Weighted cluster bounds for the t–J model on a two-dimensional net with triangles, hexagons and three sites per cell at n = 7/9

Spin-½ electrons move on an infinite two-dimensional lattice with sites A, B and C in each cell, and the operators c are projected so that no site is doubly occupied. Each cell's bonds, with the far end's cell offset in brackets, are of three types:
  α: A–B
  β: A–C, B–C, A–C(0,1), B–C(0,1)
  γ: A–B(1,0)
Each site has four bonds.

  H = Σ_bonds [−t T_ij + J(S_i·S_j − (1/4) n_i n_j)],

with T_ij = Σ_σ (c†_iσ c_jσ + h.c.), n_i = n_i↑ + n_i↓ and S_i the spin at i. Here t = 1 and J = 0.5. There are n = 7/9 electrons per site, or 7/3 per cell, and e is the ground-state energy per site. How well do clusters of 2 to 10 sites bound e from below?

Bounds are rounded outwards (lower ones down, upper ones up). Unless stated otherwise, gaps and percentages come from the printed numbers.

Single bonds. Sharing each site's terms equally among its bonds writes H − μ Σ n_i, with μ = 2, as a sum of two-site operators h.
  α, 1 per cell (1 = A, 2 = B): h = −T_12 + 0.5 S_1·S_2 − 0.125 n_1 n_2 − 0.5(n_1 + n_2). With N = 0 to 2 electrons the lowest levels are 0, −1.5 and −1.5.
  β, 4 per cell (1 = A, 2 = C): the same h as α.
  γ, 1 per cell (1 = A, 2 = B): the same h as α.
A cell has ⟨Σ n_i⟩ = 7/3, so e ≥ [−1.5 + 4 × (−1.5) − 1.5 + 2 × 7/3]/3 ≥ −1.4445.

Upper bounds come from trial states. Uncorrelated sites, filled at random, have energy −49/324. A Fermi sea with one fixed spin direction on each site in a tripled cell (a net spin of 0.03 per site, densities that differ by up to 0.41 on equivalent sites) gives e ≤ −0.6115. Separate strips holding 11/12 of the bonds, in matrix-product states of bond dimension 120, give e ≤ −0.9046. A gap is the distance from a lower bound to −0.9046, relative to the energy −49/324 + 0.9046 ≈ 0.7534 gained over the uncorrelated sites.

Anderson's clusters. Averaging a ground state over the lattice's symmetries keeps its energy and gives equivalent terms equal means. The equivalent sites are A ~ B. So if a cluster operator h has the same total coefficient, for each type of term, as one cell of H − μ Σ n_i, then 3e − (7/3)μ = ⟨h⟩, which is at least the lowest level λ of h over all sectors of particle number and Sᶻ. Each bound has its own best μ, and a cluster's means refer to a mixture of the lowest states of h with the right density. Several clusters (I, II, …) may share h, and then their λ add. In equal sharing, each of them counts once for every symmetric copy that it has per cell. The table gives the lower bound on e when each total is shared equally, and when the shares are optimized. Sites are named by position, so B10 is site B of cell (1,0).
row | sites | shape | bonds | largest sector | equal weights | optimized | gap | seconds
(a) | A00 B00 C00; A00 B00 B10 | triangle; path | 1α 2β; 1α 1γ | 6 | −1.4868 | −1.3291 | 56% | <0.1
(b) | A00 B00 C00 B10 | triangle, one dangling site | 1α 2β 1γ | 12 | −1.3519 | −1.2640 | 48% | <0.1
(c) | A00 B00 C00 C01 B10 | two triangles, one dangling site | 1α 4β 1γ | 30 | −1.1310 | −1.0834 | 24% | 0.1
(d) | A00 B00 A01 B01 C01 B10 | two triangles, one dangling site | 2α 4β 1γ | 90 | −1.1541 | −1.1234 | 29% | 0.2
(e) | A00 A10 B10 C10 C11 B20 | two triangles, two dangling sites | 1α 4β 2γ | 90 | −1.1610 | −1.0573 | 20% | 0.1
(f) | A00 B00 C00 A01 B01 C01 B10 | three triangles, one dangling site | 2α 6β 1γ | 210 | −1.1259 | −1.0446 | 19% | 0.7
(g) | A00 B00 C00 C01 A10 B10 C10 C11 | four triangles | 2α 8β 1γ | 560 | −1.0512 | −1.0349 | 17% | 0.5
(h) | A01 A10 B10 A11 B11 C11 C12 B21 | three triangles, two dangling sites | 2α 6β 2γ | 560 | −1.1380 | −1.0220 | 16% | 0.7
(i) | A00 B00 C00 A01 B01 C01 B10 B11 C11 | three triangles, 6-ring | 2α 8β 2γ | 1680 | −1.1333 | −1.0336 | 17% | 7
(j) | A00 B00 C00 A01 B01 C01 C02 B10 B11 | four triangles, two dangling sites | 2α 8β 2γ | 1680 | −1.1004 | −1.0290 | 17% | 1
(k) | A00 B00 A01 B01 C01 A10 B10 A11 B11 C11 | four triangles, 6-ring | 4α 8β 2γ | 4200 | −1.1023 | −1.0960 | 25% | 3
(l) | A00 A01 A10 B10 C10 A11 B11 C11 C12 B20 | four triangles, three dangling sites | 2α 8β 3γ | 4200 | −1.1154 | −1.0073 | 14% | 14
With equal weights (d), (e), (h), (i), (j), (k) and (l) each lose to some smaller cluster. Optimized, (f) with 7 sites beats every equal-weight row. At equal size, optimized (h) beats (g) and (l) beats (k) despite having fewer bonds.

Number the sites as listed, from 1. Row (a) has bonds α 12, β 13 23 in I and α 12, γ 13 in II. Its optimized weights, at μ = 3.05, round to
  h on I = 0.68 T_12 − 4(T_13 + T_23)/2 + 0.79 S_1·S_2 + 2(S_1·S_3 + S_2·S_3)/2 + 0.35 n_1 n_2 − 0.5(n_1 n_3 + n_2 n_3)/2 − 2.98(n_1 + n_2)/2 − 3.05 n_3.
  h on II = −1.68 T_12 − T_13 − 0.29 S_1·S_2 + 0.5 S_1·S_3 − 0.475 n_1 n_2 − 0.125 n_1 n_3 − 1.68 n_1 − 1.17 n_2 − 0.27 n_3.
With 0, 1, 2, … electrons the lowest levels are about 0.00, −4.97, −6.986, −6.983 on I; 0.00, −3.32, −4.121, −4.119 on II. The proved minima give e ≥ [−6.9858 − 4.1214 + 3.05 × 7/3]/3 ≥ −1.3302. A separate certificate, not shown, has less rounded coefficients, and its own minima over all particle numbers give −1.3291.

Row (c) has bonds α 12, β 13 14 23 24, γ 15. Its optimized weights, at μ = 1.13, round to
  h = −T_12 − 2.6(T_13 + T_14)/2 − 1.4(T_23 + T_24)/2 − T_15 + 0.5 S_1·S_2 + 2.29(S_1·S_3 + S_1·S_4)/2 − 0.29(S_2·S_3 + S_2·S_4)/2 + 0.5 S_1·S_5 − 0.125 n_1 n_2 − 0.45(n_1 n_3 + n_1 n_4)/2 − 0.05(n_2 n_3 + n_2 n_4)/2 − 0.125 n_1 n_5 − 1.1 n_1 − 1.09 n_2 − 0.07 n_5 − 1.13(n_3 + n_4)/2.
The levels are about 0.00, −3.63, −5.75, −5.888, −5.887, −5.52. The proved minimum gives e ≥ [−5.8881 + 1.13 × 7/3]/3 ≥ −1.0839. A separate certificate with less rounded coefficients gives −1.0834.

Row (e) has bonds α 23, β 24 25 34 35, γ 13 26. Its optimized weights, at μ = 1.52, round to
  h = −T_23 − 4(T_24 + T_25 + T_34 + T_35)/4 − (T_13 + T_26)/2 + 0.5 S_2·S_3 + 2(S_2·S_4 + S_2·S_5 + S_3·S_4 + S_3·S_5)/4 + 0.5(S_1·S_3 + S_2·S_6)/2 − 0.125 n_2 n_3 − 0.5(n_2 n_4 + n_2 n_5 + n_3 n_4 + n_3 n_5)/4 − 0.125(n_1 n_3 + n_2 n_6)/2 − 0.18(n_1 + n_6)/2 − 2.86(n_2 + n_3)/2 − 1.52(n_4 + n_5)/2.
The levels are about 0.00, −3.81, −6.16, −6.43, −6.719, −6.718, −6.25. The proved minimum gives e ≥ [−6.7188 + 1.52 × 7/3]/3 ≥ −1.0574. A separate certificate with less rounded coefficients gives −1.0573.

Row (h) has bonds α 23 45, β 26 36 46 47 56 57, γ 15 48. In its certificate, at μ = 1.65, h is the sum over rows of the coefficient times the average of the operators.
operators | equal share | mean at equal shares (uncertified) | optimized coefficient, rounded
T_ij on α bonds, total −1:
  T_23 | 1/2 | 0.55 | 0.01
  T_45 | 1/2 | 0.47 | −1.01
T_ij on β bonds, total −4:
  T_26, T_36 | 1/3 | 0.55 | −0.64
  T_46, T_56 | 1/3 | 0.33 | −1.8
  T_47, T_57 | 1/3 | 0.42 | −1.56
S_i·S_j on α bonds, total 0.5:
  S_2·S_3 | 1/2 | −0.34 | 0.04
  S_4·S_5 | 1/2 | −0.14 | 0.46
n_i n_j on α bonds, total −0.125:
  n_2 n_3 | 1/2 | 0.45 | −0.215
  n_4 n_5 | 1/2 | 0.44 | 0.09
S_i·S_j on β bonds, total 2:
  S_2·S_6, S_3·S_6 | 1/3 | −0.19 | 0.4
  S_4·S_6, S_5·S_6 | 1/3 | −0.07 | 1.07
  S_4·S_7, S_5·S_7 | 1/3 | −0.23 | 0.53
n_i n_j on β bonds, total −0.5:
  n_2 n_6, n_3 n_6 | 1/3 | 0.43 | 0.61
  n_4 n_6, n_5 n_6 | 1/3 | 0.47 | 0.07
  n_4 n_7, n_5 n_7 | 1/3 | 0.53 | −1.18
n_i on A and B, total −3.3:
  n_1, n_8 | 1/3 | 0.94 | −0.09
  n_2, n_3 | 1/3 | 0.72 | −0.4
  n_4, n_5 | 1/3 | 0.70 | −2.81
n_i on C, total −1.65:
  n_6 | 1/2 | 0.70 | −1.86
  n_7 | 1/2 | 0.81 | 0.21
The terms that leave no choice add −(T_15 + T_48)/2 + 0.5(S_1·S_5 + S_4·S_8)/2 − 0.125(n_1 n_5 + n_4 n_8)/2.
The levels are about 0.00, −3.70, −6.01, −6.55, −6.870, −6.893, −6.917, −6.918, −6.59. The proved minimum gives e ≥ [−6.9184 + 1.65 × 7/3]/3 = −1.0228. A separate certificate with less rounded coefficients gives −1.0220. Equal weights let ⟨n_1⟩ exceed ⟨n_4⟩ by 0.24, and the optimum brings both to about 0.77.

Reweighting (h) gains 0.1160, or 50% of its gap at equal weights. By the unrounded bounds of separate runs, reweighting only n_i gives 58% of that gain, only S_i·S_j gives 35%, only T_ij gives 15% and only n_i n_j gives 9%. Reweighting all but n_i gives 44%, all but S_i·S_j gives 93%, all but T_ij gives 95% and all but n_i n_j gives 99%.

The gap 0.1174 of (h) splits among the terms of H by the difference of their uncertified means:
term | coefficient per site | mean in the bound | in the best trial state | part of the gap
T_ij on α bonds | −1/3 | 0.4005 | 0.3899 | 0.0035
T_ij on β bonds | −4/3 | 0.3411 | 0.3398 | 0.0017
T_ij on γ bonds | −1/3 | 0.3703 | 0.1154 | 0.0850
S_i·S_j on α bonds | 1/6 | −0.1953 | −0.3989 | −0.0339
n_i n_j on α bonds | −1/24 | 0.5632 | 0.5878 | −0.0010
S_i·S_j on β bonds | 2/3 | −0.1771 | −0.1005 | 0.0511
n_i n_j on β bonds | −1/6 | 0.5781 | 0.5661 | 0.0020
S_i·S_j on γ bonds | 1/6 | −0.0979 | −0.0316 | 0.0111
n_i n_j on γ bonds | −1/24 | 0.5635 | 0.6148 | −0.0021

Result: −1.0073 ≤ e ≤ −0.9046, a gap of 14%. The lower bound comes from row (l), by a separate certificate that is not shown. The best mean-field energy found, −0.6115, is too high by 0.2931 to 0.3958.